Landau levels with both Rashba and Dresselhaus coupling

An electron in the continuum plane has H = ½π² + 0.6(σ_xπ_y − σ_yπ_x) + 0.8(σ_xπ_x − σ_yπ_y) − ½σ_z, with π = p + (−y, x) for a field B = 2, Pauli matrices σ and ħ = m = e = 1. With n the Landau index, the parity (−1)ⁿσ_z is conserved. Enclose E, the lowest Landau level of parity −1.

Bounds, including intermediate ones, are rounded outwards (lower ones down, upper ones up). Relative gaps and percentages come from the printed numbers.

The state (n, σ_z) has energy 2(n + ½) − ½σ_z. The Rashba term joins (n, ↑) to (n + 1, ↓), with the squared element 2·2·0.6²(n + 1) = 1.44(n + 1). The Dresselhaus term joins (n, ↓) to (n + 1, ↑), with 2.56(n + 1). The sector is a chain with energies aᵢ and bonds bᵢ from i to i + 1:
i | n, spin | aᵢ | bᵢ²
0 | 0, ↓ | 1.5 | 2.56
1 | 1, ↑ | 2.5 | 2.88
2 | 2, ↓ | 5.5 | 7.68
3 | 3, ↑ | 6.5 | 5.76
4 | 4, ↓ | 9.5 | 12.8
5 | 5, ↑ | 10.5 | 8.64
6 | 6, ↓ | 13.5 | 17.92
7 | 7, ↑ | 14.5 | 11.52
8 | 8, ↓ | 17.5 | 23.04
9 | 9, ↑ | 18.5 | 14.4

Completing the square on the lowering operator leaves 1 − 0.5 − 0.72 = −0.22 for ↑ and 1 + 0.5 − 1.28 = 0.22 for ↓, so H ≥ −0.22.

Cutting the chain gives upper bounds. For lower bounds, Cauchy–Schwarz trades each bond b of the tail for shifts −w and −b²/w of its two sites. If the tail then stays above ε, there are at most as many levels below ε as negative pivots dᵢ = aᵢ − ε − bᵢ²/dᵢ₊₁.

Keep 4 sites, with w alternating between 0.72 and 1.4 from b₃ on. Site 4 becomes 9.5 − 1.4 − 5.76/0.72 ≥ 0.100, and site 5 becomes 10.5 − 0.72 − 12.8/1.4 ≥ 0.637. Every two sites these rise by 0 and 0.34. At ε = 0.043:
  d₃ = 6.457 − 0.72 ≈ 5.737
  d₂ = 5.457 − 7.68/5.737 ≈ 4.11832
  d₁ = 2.457 − 2.88/4.11832 ≈ 1.757686
  d₀ = 1.457 − 2.56/1.757686 ≈ 0.00054
With no negative pivots, E ≥ 0.043. The plain cut at ε = 0.054 has
  d₃ = 6.446
  d₂ = 5.446 − 7.68/6.446 ≈ 4.2546
  d₁ = 2.446 − 2.88/4.2546 ≈ 1.7691
  d₀ = 1.446 − 2.56/1.7691 ≈ −0.0011
With one negative pivot, E ≤ 0.054.

Keep 8 sites, with w alternating between 0.72 and 1.3 from b₇ on. Site 8 becomes 17.5 − 1.3 − 11.52/0.72 ≥ 0.20000000, and site 9 becomes 18.5 − 0.72 − 23.04/1.3 ≥ 0.05692307. Every two sites these rise by 0 and 0.062. At ε = 0.04347646:
  d₇ = 14.45652354 − 0.72 ≈ 13.73652354
  d₆ = 13.45652354 − 17.92/13.73652354 ≈ 12.15197221
  d₅ = 10.45652354 − 8.64/12.15197221 ≈ 9.745527839
  d₄ = 9.45652354 − 12.8/9.745527839 ≈ 8.1431005822
  d₃ = 6.45652354 − 5.76/8.1431005822 ≈ 5.74917626584
  d₂ = 5.45652354 − 7.68/5.74917626584 ≈ 4.12067999566
  d₁ = 2.45652354 − 2.88/4.12067999566 ≈ 1.75760976775
  d₀ = 1.45652354 − 2.56/1.75760976775 ≈ 0.00000000049
With no negative pivots, E ≥ 0.04347646. The plain cut at ε = 0.04347719 has
  d₇ = 14.45652281
  d₆ = 13.45652281 − 17.92/14.46 ≈ 12.217
  d₅ = 10.45652281 − 8.64/12.217 ≈ 9.74931
  d₄ = 9.45652281 − 12.8/9.74931 ≈ 8.143609
  d₃ = 6.45652281 − 5.76/8.143609 ≈ 5.7492197
  d₂ = 5.45652281 − 7.68/5.7492197 ≈ 4.12068936
  d₁ = 2.45652281 − 2.88/4.12068936 ≈ 1.757610626
  d₀ = 1.45652281 − 2.56/1.757610626 ≈ −0.000000018
With one negative pivot, E ≤ 0.04347719.

In exact arithmetic, with gaps relative to the cyclotron energy 2:
sites | first w | lower | upper | relative gap | seconds
1 | 1.5 | −0.1 | 1.6 | 0.85 | 0.03
2 | 0.72 | 0.03 | 0.33 | 0.15 | 0.03
3 | 1.4 | 0.038 | 0.116 | 0.039 | 0.03
4 | 0.72 | 0.043 | 0.054 | 0.0055 | 0.03
5 | 1.4 | 0.0433 | 0.0451 | 9.0e-4 | 0.03
6 | 0.72 | 0.04347 | 0.04361 | 7.0e-5 | 0.03
8 | 0.72 | 0.04347646 | 0.04347719 | 3.7e-7 | 0.04
10 | 0.72 | 0.0434764676 | 0.0434764701 | 1.3e-9 | 0.04

The eigenstate's weights on sites 0 to 7 are about 0.49871, 0.41328, 0.07010, 0.01629, 0.00141, 1.9e-4, 1.1e-5 and 1.1e-6 (uncertified). They give ⟨σ_z⟩ ≈ −0.140. Second-order perturbation theory from site 0 gives 1.5 − 2.56/1 ≈ −1.060, which is below the best lower bound by 55% of 2.

The first three levels of each parity:
parity | level | lower | upper
+1 | 1 | −0.12059 | −0.12058
+1 | 2 | 1.71310 | 1.71311
+1 | 3 | 4.06140 | 4.06141
−1 | 1 | 0.04347 | 0.04348
−1 | 2 | 2.27145 | 2.27146
−1 | 3 | 3.91874 | 3.91875
The ground level has parity +1, and the first gap lies between 0.16405 and 0.16407, against 1 without spin–orbit coupling.